Two strictly correlated electrons in a power-law cloud with a power-law core

In continuous three-dimensional space, two electrons have a density ρ that is the sum of a part ∝ (1 + r²/4)⁻⁴, holding 1, and a part ∝ (1 + r²/100)⁻⁵, holding 1. Pairs at distance d repel with w = exp(−d/5)/d. V is the least mean repulsion of any plan, a joint distribution of the two positions with density ρ.

Bounds on the repulsion are rounded outwards (lower ones down, upper ones up). Gaps come from the printed numbers.

The distance is at most r₁ + r₂, with equality on opposite sides of the centre. Its mean is therefore at most ∫rρ ≈ 1·1.698 + 1·6.791 = 8.489, and as w is falling and convex, V ≥ w(∫rρ) ≥ 0.0215. Convexity also makes it best to match small radii with large ones, since swapping partners brings two distances closer together whenever one pair has both larger radii. With N(r) the mean number within r, the optimal plan has N(r₁) = t and N(r₂) = 2 − t, for t uniform in (0, 1). The two radii meet at r = 2.91.

To bound its energy, cut t into K equal slices. Since w is convex, a pair's mean repulsion in a slice is at least w at its mean distance (Jensen), and at most the chord of w there, drawn across all distances that the positions' ranges allow (w at the least, if they are unbounded). For K = 5, with the chords from unrounded radii:
t | inner radius | outer radius | mean distance | repulsion ≥ | ≤
0 to 0.2 | 0 to 0.892 | 9.31 to ∞ | 0.6360 + 12.53 | 0.0054 | 0.0167
0.2 to 0.4 | 0.892 to 1.26 | 6.99 to 9.31 | 1.08 + 8.04 | 0.0176 | 0.0195
0.4 to 0.6 | 1.26 to 1.64 | 5.41 to 6.99 | 1.447 + 6.169 | 0.0286 | 0.0304
0.6 to 0.8 | 1.64 to 2.14 | 4.06 to 5.41 | 1.877 + 4.721 | 0.0405 | 0.0431
0.8 to 1 | 2.14 to 2.91 | 2.91 to 4.06 | 2.491 + 3.454 | 0.0512 | 0.0551

Averaging over the slices, with the last upper bound standing for V in gap/V:
K | V ≥ | V ≤ | gap/V | time
1 | 0.0215 | 0.1926 | 587% | <0.01 s
2 | 0.0269 | 0.0542 | 94% | <0.01 s
5 | 0.02866 | 0.03296 | 15% | 0.01 s
20 | 0.02911 | 0.02943 | 1.1% | 0.07 s
100 | 0.0291576 | 0.0291731 | 0.053% | 0.2 s
500 | 0.02916018 | 0.02916095 | 0.0026% | 1 s

The dual certificate is the Kantorovich potential u, with u′(r) = w′(r + f), where f is the partner's radius, and u(∞) = 0. Then u(r₁) + u(r₂) − w(d) is greatest on the plan, where it equals 0.1109, so V = ∫ρu − 0.1109. Uncertified values:
r | N(r) | f | w(r + f) | u(r) | u(f)
0.29 | 0.010 | 19.0 | 0.0011 | 0.1109 | 0.0011
0.51 | 0.049 | 13.7 | 0.0041 | 0.1108 | 0.0043
0.79 | 0.151 | 10.2 | 0.0101 | 0.1102 | 0.0108
1.1 | 0.311 | 7.87 | 0.0185 | 0.1089 | 0.0206
1.4 | 0.477 | 6.34 | 0.0275 | 0.1067 | 0.0317
1.6 | 0.579 | 5.56 | 0.0334 | 0.1046 | 0.0397
2 | 0.751 | 4.38 | 0.0438 | 0.0992 | 0.0555
2.5 | 0.907 | 3.403 | 0.0520 | 0.0904 | 0.0726
3.2 | 1.057 | 2.65 | 0.0531 | 0.0765 | 0.0876
4.7 | 1.298 | 1.88 | 0.0408 | 0.0507 | 0.1011
7 | 1.601 | 1.26 | 0.0232 | 0.0263 | 0.1079
10 | 1.839 | 0.812 | 0.0106 | 0.0114 | 0.1102